Three Coulomb attractions of strengths 1, 3 and 6 between masses 1, 1 and ∞

In the 3D continuum (ħ = 1), three particles with masses 1, 1 and ∞ have
H = p₁²/2 + p₂²/2 − 1/r₁₂ − 3/r₁₃ − 6/r₂₃.
E is the bottom of the spectrum, with particle 3 fixed, with no exchange symmetry imposed.

Final and intermediate bounds are rounded outwards (lower ones down, upper ones up), with their coefficients rounded in the safe direction and the minima after the result to the nearest. Gaps come from the printed bounds.

1. Pairs. If the momentum k is conjugate to a separation r, then ak² − g/r is a hydrogen atom, so at least −g²/(4a). A sum of such terms is at least the sum of their minima. If each particle splits its kinetic energy equally among its pairs, they get a = 1/2, 1/4, 1/4, and E ≥ −(1/(1/2) + 9/(1/4) + 36/(1/4))/4 = −45.5.

2. Better shares. Each of these momenta is conjugate to its pair's separation, and is squared using p₃ as a name for −p₁ − p₂:
k₁₂ = 3p₁/4 − p₂/4, k₁₂² = 3p₁²/4 + p₂²/4 − 3p₃²/16
k₁₃ = p₁, k₁₃² = p₁²
k₂₃ = 0.94p₂ − 0.06p₃, k₂₃² = −0.0564p₁² + 0.94p₂² + 0.06p₃²
The kinetic energy is at least 8k₁₂²/51 + 0.41k₁₃² + 25k₂₃²/51, term by term:
p₁²: (3/4)(8/51) + 0.41 − 0.0564·(25/51) = 1/2
p₂²: (1/4)(8/51) + 0.94·(25/51) = 1/2
p₃²: −(3/16)(8/51) + 0.06·(25/51) = 0
So E ≥ −(1/(8/51) + 9/0.41 + 36/(25/51))/4 ≥ −25.45.

3. Local energy. The positive ψ = exp(−r₁₂/2 − 3r₁₃ − 6r₂₃) cancels every 1/r, and by Barta's inequality E is at least the least value of
Hψ/ψ = −1/4 − 9/2 − 18 − (3/2)·cos θ₁ − 3·cos θ₂,
where θᵢ is the triangle's angle at i. The cosine terms are largest on a line with particle 3 in the middle, where they give 3 + 3/2 = 9/2. So E ≥ −27.25.

4. A trial state. Any state's mean energy bounds E from above. Put r₁₂ = x + y, r₁₃ = x + z, r₂₃ = y + z, with volume r₁₂r₁₃r₂₃ dx dy dz. For the weight exp(−αx − βy − γz), let Π = αβγ. In units of 1/Π³, the overlap (the integral of 1) is 2(α + β + γ)(αβ + αγ + βγ) − 4Π, and the integral of 1/r₁₂ is 2α²β² + (α + β + γ)Π. By parts, ψ = e^(−F) has ⟨p²⟩ = ⟨∇²F⟩/2. Take ψ = exp(−r₁₂/2 − 4r₁₃ − 15r₂₃/2).
ψ² has (α, β, γ) = (9, 16, 23), Π = 3312 and overlap 2·48·719 − 4·3312 = 55776. 1/r₁₂ gives 2·144² + 158976 = 200448, 1/r₁₃ gives 2·207² + 158976 = 244674 and 1/r₂₃ gives 2·368² + 158976 = 429824.
Then p₁² gives (1/2)·200448 + 4·244674 = 1078920 and p₂² gives (1/2)·200448 + (15/2)·429824 = 3323904. The kinetic energy is (1/2)·1078920 + (1/2)·3323904 = 2201412 and the net attraction is 200448 + 3·244674 + 6·429824 = 3513414.
Multiplying the exponents by λ gives ⟨H⟩ ≤ 39.469λ² − 62.991λ. At λ ≈ 0.7980, E ≤ −62.991²/(4·39.469) ≤ −25.13.

Result: −25.45 ≤ E ≤ −25.13. Relative to the trial state's total binding, 25.13, the gaps are 81.1% (equal shares), 1.3% (tuned shares) and 8.4% (local energy). A large basis gives −25.16 (uncertified), 0.29 above the lower bound and 0.03 below the upper.

In the trial state at λ = 0.7980, ⟨p₁²⟩ ≈ 12.318, ⟨p₂²⟩ ≈ 37.950 and ⟨p₃²⟩ ≈ 47.979. The pair terms of step 2 then average:
12: (8/51)·9.7299 − 2.8679 ≈ −1.34, against the minimum −1.59
13: 0.41·12.318 − 3·3.5006 ≈ −5.45, against the minimum −5.49
23: (25/51)·37.857 − 6·6.1496 ≈ −18.34, against the minimum −18.36

Second case. Three particles with masses 1, 1 and ∞ have
H = p₁²/2 + p₂²/2 − 3/r₁₂ − 2/r₁₃ − 4/r₂₃.

1. Pairs. If each particle splits its kinetic energy equally among its pairs, they get a = 1/2, 1/4, 1/4, and E ≥ −(9/(1/2) + 4/(1/4) + 16/(1/4))/4 = −24.5.

2. Better shares. Each of these momenta is conjugate to its pair's separation, and is squared using p₃ as a name for −p₁ − p₂:
k₁₂ = 0.64p₁ − 0.36p₂, k₁₂² = 0.64p₁² + 0.36p₂² − 0.2304p₃²
k₁₃ = 0.9p₁ − p₃/10, k₁₃² = 0.9p₁² − 0.09p₂² + p₃²/10
k₂₃ = 0.8p₂ − p₃/5, k₂₃² = −0.16p₁² + 0.8p₂² + p₃²/5
The kinetic energy is at least 0.498k₁₂² + 0.278k₁₃² + 0.432k₂₃², term by term:
p₁²: 0.64·0.498 + 0.9·0.278 − 0.16·0.432 ≤ 1/2
p₂²: 0.36·0.498 − 0.09·0.278 + 0.8·0.432 ≤ 1/2
p₃²: −0.2304·0.498 + 0.1·0.278 + 0.2·0.432 ≤ 0
So E ≥ −(9/0.498 + 4/0.278 + 16/0.432)/4 ≥ −17.38.

3. Local energy. The positive ψ = exp(−3r₁₂/2 − 2r₁₃ − 4r₂₃) cancels every 1/r, and by Barta's inequality E is at least the least value of
Hψ/ψ = −9/4 − 2 − 8 − 3·cos θ₁ − 6·cos θ₂,
where θᵢ is the triangle's angle at i. The cosine terms are largest on a line with particle 3 in the middle, where they give 6 + 3 = 9. So E ≥ −21.25.

4. A trial state. Take ψ = exp(−r₁₂ − 5r₁₃/2 − 4r₂₃).
ψ² has (α, β, γ) = (7, 10, 13), Π = 910 and overlap 2·30·291 − 4·910 = 13820. 1/r₁₂ gives 2·70² + 27300 = 37100, 1/r₁₃ gives 2·91² + 27300 = 43862 and 1/r₂₃ gives 2·130² + 27300 = 61100.
Then p₁² gives 37100 + (5/2)·43862 = 146755 and p₂² gives 37100 + 4·61100 = 281500. The kinetic energy is (1/2)·146755 + (1/2)·281500 = 428255/2 and the net attraction is 3·37100 + 2·43862 + 4·61100 = 443424.
Multiplying the exponents by λ gives ⟨H⟩ ≤ 15.495λ² − 32.085λ. At λ ≈ 1.035, E ≤ −32.085²/(4·15.495) ≤ −16.60.

Result: −17.38 ≤ E ≤ −16.60. Relative to the trial state's total binding, 16.60, the gaps are 47.6% (equal shares), 4.7% (tuned shares) and 28.0% (local energy). A large basis gives −16.71 (uncertified).

In the trial state at λ = 1.035, ⟨p₁²⟩ ≈ 11.375, ⟨p₂²⟩ ≈ 21.820 and ⟨p₃²⟩ ≈ 27.444. The pair terms of step 2 then average:
12: 0.498·8.8121 − 3·2.7785 ≈ −3.95, against the minimum −4.52
13: 0.278·11.018 − 2·3.2849 ≈ −3.51, against the minimum −3.60
23: 0.432·21.125 − 4·4.5759 ≈ −9.18, against the minimum −9.26

Third case. Three particles with masses 1, 1 and ∞ have
H = p₁²/2 + p₂²/2 − 4/r₁₂ − 1/r₁₃ − 2/r₂₃.

1. Pairs. If each particle splits its kinetic energy equally among its pairs, they get a = 1/2, 1/4, 1/4, and E ≥ −(16/(1/2) + 1/(1/4) + 4/(1/4))/4 = −13.

2. Better shares. Each of these momenta is conjugate to its pair's separation, and is squared using p₃ as a name for −p₁ − p₂:
k₁₂ = 0.57p₁ − 0.43p₂, k₁₂² = 0.57p₁² + 0.43p₂² − 0.2451p₃²
k₁₃ = 2p₁/3 − p₃/3, k₁₃² = 2p₁²/3 − 2p₂²/9 + p₃²/3
k₂₃ = 0.6p₂ − 0.4p₃, k₂₃² = −0.24p₁² + 0.6p₂² + 0.4p₃²
The kinetic energy is at least 0.796k₁₂² + 0.188k₁₃² + 0.331k₂₃², term by term:
p₁²: 0.57·0.796 + (2/3)·0.188 − 0.24·0.331 ≤ 1/2
p₂²: 0.43·0.796 − (2/9)·0.188 + 0.6·0.331 ≤ 1/2
p₃²: −0.2451·0.796 + (1/3)·0.188 + 0.4·0.331 ≤ 0
So E ≥ −(16/0.796 + 1/0.188 + 4/0.331)/4 ≥ −9.377.

3. Local energy. The positive ψ = exp(−2r₁₂ − r₁₃ − 2r₂₃) cancels every 1/r, and by Barta's inequality E is at least the least value of
Hψ/ψ = −4 − 1/2 − 2 − 2·cos θ₁ − 4·cos θ₂,
where θᵢ is the triangle's angle at i. The cosine terms are largest on a line with particle 3 in the middle, where they give 4 + 2 = 6. So E ≥ −12.5.

4. A trial state. Take ψ = exp(−3r₁₂/2 − 3r₁₃/2 − 2r₂₃).
ψ² has (α, β, γ) = (6, 7, 7), Π = 294 and overlap 2·20·133 − 4·294 = 4144. 1/r₁₂ gives 2·42² + 5880 = 9408, 1/r₁₃ gives 2·42² + 5880 = 9408 and 1/r₂₃ gives 2·49² + 5880 = 10682.
Then p₁² gives (3/2)·9408 + (3/2)·9408 = 28224 and p₂² gives (3/2)·9408 + 2·10682 = 35476. The kinetic energy is (1/2)·28224 + (1/2)·35476 = 31850 and the net attraction is 4·9408 + 9408 + 2·10682 = 68404.
Multiplying the exponents by λ gives ⟨H⟩ ≤ 7.6859λ² − 16.506λ. At λ ≈ 1.074, E ≤ −16.506²/(4·7.6859) ≤ −8.861.

Result: −9.377 ≤ E ≤ −8.861. Relative to the trial state's total binding, 8.861, the gaps are 46.7% (equal shares), 5.8% (tuned shares) and 41.1% (local energy). A large basis gives −8.965 (uncertified).

In the trial state at λ = 1.074, ⟨p₁²⟩ ≈ 7.8561, ⟨p₂²⟩ ≈ 9.8747 and ⟨p₃²⟩ ≈ 9.8747. The pair terms of step 2 then average:
12: 0.796·6.3038 − 4·2.4383 ≈ −4.735, against the minimum −5.025
13: 0.188·6.3346 − 2.4383 ≈ −1.247, against the minimum −1.330
23: 0.331·7.9892 − 2·2.7685 ≈ −2.893, against the minimum −3.021